Three bosons in a harmonic trap with a barrier, in one dimension

Three bosons (ħ = m = 1) move in the continuum on the whole line, in the potential v(x) = 0.125x² + 2 exp(−(x − 0.5)²). They have the Rydberg-dressed repulsion w(r) = 2/[1 + (r/2)⁶]. E is the lowest level, and E′ the second level.

Bounds, including those on orbital energies, are rounded outwards (lower ones down, upper ones up). Gaps come from the printed numbers.

Cutting the line at ±8 with Neumann conditions can only lower E, and v ≥ 8.000 outside. With one, two or three particles out there, their repulsion dropped and the rest bounded as below, the energy is at least 2.148 + 8.000 = 10.148, 0.778 + 2 × 8.000 = 16.778 or 3 × 8.000 = 24.000. So a lower bound for |x| < 8 holds on the whole line, up to 10.148.

Inside the cuts, orbitals 1 to 5 have energies of at least 0.778, 1.244, 1.648, 2.170, 2.531. Dropping w gives E ≥ 3 × 0.778 = 2.334.

A preliminary trial state gives E ≤ 4.71. Bazley's inequality w ≥ P[P(w + c)⁻¹P]⁻¹P − c holds for any projection P and shift c > 0. If P keeps the orbital products with energy under the cutoff 4.71 + 3c, all others stay at or above 4.71, and a finite matrix gives the bound. Projected singly, the pairs in the orbitals (1,1,1), even or odd under exchange, would trade means for harmonic means:
pair | number | ⟨w⟩ | 1/⟨1/(w + 0.2)⟩ − 0.2
(1,1) even | 3 | 1.816 | 1.570
First order is about 2.334 + 3 × 1.816 ≈ 7.782. The cutoff 5.31 keeps 23 states and gives 4.634. The best trial state's main configurations in the first eight orbitals have these uncertified weights.
orbitals | energy | in that matrix's lowest state | in the best trial state
(1,1,2) | 2 × 0.778 + 1.244 = 2.800 | 0.6038 | 0.6930
(1,2,3) | 0.778 + 1.244 + 1.648 = 3.670 | 0.0820 | 0.0769
(1,2,5) | 0.778 + 1.244 + 2.531 = 4.553 | 0.0973 | 0.0537
(2,3,3) | 1.244 + 2 × 1.648 = 4.540 | 0.0685 | 0.0351
(1,1,3) | 2 × 0.778 + 1.648 = 3.204 | 0.0298 | 0.0337
(1,1,4) | 2 × 0.778 + 2.170 = 3.726 | 0.0178 | 0.0266
(1,2,4) | 0.778 + 1.244 + 2.170 = 4.192 | 0.0317 | 0.0231
all others | – | 0.0691 | 0.0579

Rayleigh–Ritz with walls at ±8 gives upper bounds, and gaps are relative to w's effect, 2.37.
c | cutoff | Neumann states | lower | upper | gap | time
0.2 | 5.31 | 23 | 4.63 | 4.74 | 4.6% | 40 ms
0.7 | 6.81 | 56 | 4.683 | 4.717 | 1.4% | 50 ms
1.5 | 9.21 | 158 | 4.7028 | 4.7068 | 0.17% | 70 ms
3 | 13.71 | 556 | 4.70489 | 4.70537 | 0.020% | 0.21 s
5 | 19.71 | 1485 | 4.705179 | 4.705249 | 0.0030% | 1.4 s
So 4.705179 ≤ E ≤ 4.705249. The trial state has ⟨Σw⟩ ≈ 1.51 and largest natural occupations 1.864, 0.956, 0.167, 0.008.

The same method encloses the other states.
state | bound without w (inside the cuts) | main orbitals and weight | lower | upper | minus E
second level | 2.800 | (1,2,2), 73% | 5.231431 | 5.231499 | [0.526182, 0.526320]
third level | 3.204 | (1,2,3), 24% | 5.34969 | 5.35025 | [0.644441, 0.645071]

Other repulsions give:
w | E | E′ − E
0.2/[1 + (r/2)⁶] | [2.86688, 2.86690] | [0.16517, 0.16521]
0.5/[1 + (r/2)⁶] | [3.32440, 3.32445] | [0.35737, 0.35747]
1/[1 + (r/2)⁶] | [3.82808, 3.82819] | [0.48583, 0.48605]
3/[1 + (r/2)⁶] | [5.2804, 5.2819] | [0.5742, 0.5782]